Vibrational levels v = 0 to 4 of ²⁴Mg²⁷Al

The ²Π state of ²⁴Mg²⁷Al, not rotating and with electron spin ignored, is modelled in cm⁻¹ on the whole line by

H = −3.399 d²/dx² + V, V = 2692y² + 140y³ − 280y⁴ − 190y⁵ + 50y⁶, y = 1 − e⁻ˣ < 1.

Here x = 1.6(r − 2.897) for a bond length r in Å, and the reduced mass 12.698 u gives the kinetic coefficient K = 3.399. V was fitted to CCSD(T)/def2-TZVPP energies from 2.60 to 3.64 Å (rms error 0.3 cm⁻¹ about its unrounded minimum) and made to keep a single well outside that range; the rounded numbers define H.

Enclose the eigenvalues E₀ < … < E₄. Could a single Morse curve have these 5 levels? All claims are about this model, not about experiment.

Bounds, including derived ones and any figure marked "at least", are rounded outwards (lower ones down, upper ones up). Unless stated otherwise, widths and differences come from the printed numbers.

A lower bound on E₄ from a trial function needs one on E₅ first. The Morse curve M = 2410y² lies under V, since V − M ≈ 282y² + 140y³ − 280y⁴ − 190y⁵ + 50y⁶ is never negative for y ≤ 1 (Sturm's theorem). Its levels, 181.0148(v + ½) − 3.399(v + ½)², are lower bounds by the min–max principle: E₀ ≥ 89.6, E₁ ≥ 263.8, E₂ ≥ 431.2, E₃ ≥ 591.9, E₄ ≥ 745.7 and E₅ ≥ 892.7.

As trial functions take φ_v = exp(−(27.36 − v)x − 27.76e⁻ˣ) L_v^(54.72 − 2v)(55.52e⁻ˣ), with L a Laguerre polynomial. They are the eigenfunctions of a Morse curve close to 2619.3(y + 0.0036)², and their mean energies ε and variances σ² are rational. Kato's inequalities, ε − σ²/(β − ε) ≤ E_v ≤ ε + σ²/(ε − α) for E_(v−1) ≤ α < ε < β ≤ E_(v+1), pass each level's best bound so far to its neighbour. Going down, the first step is 785.5184 − 14.96/(892.7 − 785.5184) for E₄. Going up from E₀ ≤ 94.607, the first step is 278.5386 + 6.171/183.9316 for E₁.

v | ε | σ² | lower | upper
0 | 94.6070 | 4.195 | 94.584 | 94.607
1 | 278.5386 | 6.171 | 278.503 | 278.573
2 | 455.0395 | 7.257 | 454.996 | 455.081
3 | 624.0495 | 9.682 | 623.989 | 624.107
4 | 785.5184 | 14.96 | 785.378 | 785.612

Lehmann's method uses all functions at once: if (H − λ)(H − 892.7) is negative on a j-dimensional space, at least j levels lie between λ and 892.7, and as at most 5 lie below that, E_(5−j) > λ. Take exp(−(23.36 + k)x − 27.76e⁻ˣ) for k = 0, …, N − 1, which span φ₀ to φ₄ at N = 5. With Ritz values from above, the widths, in parts per million of the fundamental (183.9 cm⁻¹), are as follows. The first row is the table above, and the others are taken before rounding. Only the first row's time includes optimizing the exponents.

functions | E₀ | E₁ | E₂ | E₃ | E₄ | time
one each | 130 | 380 | 460 | 640 | 1300 | 600 ms
N = 5 | 1.7 | 15 | 50 | 150 | 700 | 9 ms
N = 9 | <0.001 | <0.001 | 0.0033 | 0.34 | 110 | 9 ms
N = 13 | <0.001 | <0.001 | <0.001 | <0.001 | 0.23 | 20 ms

Combining the same 5 functions divides the width by 76 for E₀, and by 1.9 for E₄. For v = 2, ε is provably below E_v (by 0.00051), so the mean alone would have been a false upper bound. The best of these enclosures for ²⁴Mg²⁷Al, rounded outwards, are:

v | E_v | E_v − 2E_(v−1) + E_(v−2)
0 | [94.59123, 94.59124] | –
1 | [278.53735, 278.53736] | –
2 | [455.04001, 455.04002] | [−7.44348, −7.44344]
3 | [624.04512, 624.04513] | [−7.49757, −7.49753]
4 | [785.49980, 785.49985] | [−7.55045, −7.55037]

A Morse spectrum has equal second differences, so these levels are not one. Extrapolating it from the lowest three gives 6E₂ − 8E₁ + 3E₀ for v = 4. That lies in [785.71487, 785.71504], and is too high by at least 0.21 cm⁻¹.

Gaps and ratios use the printed bounds unless stated. Intermediate decimals and uncertified values are each rounded from full precision.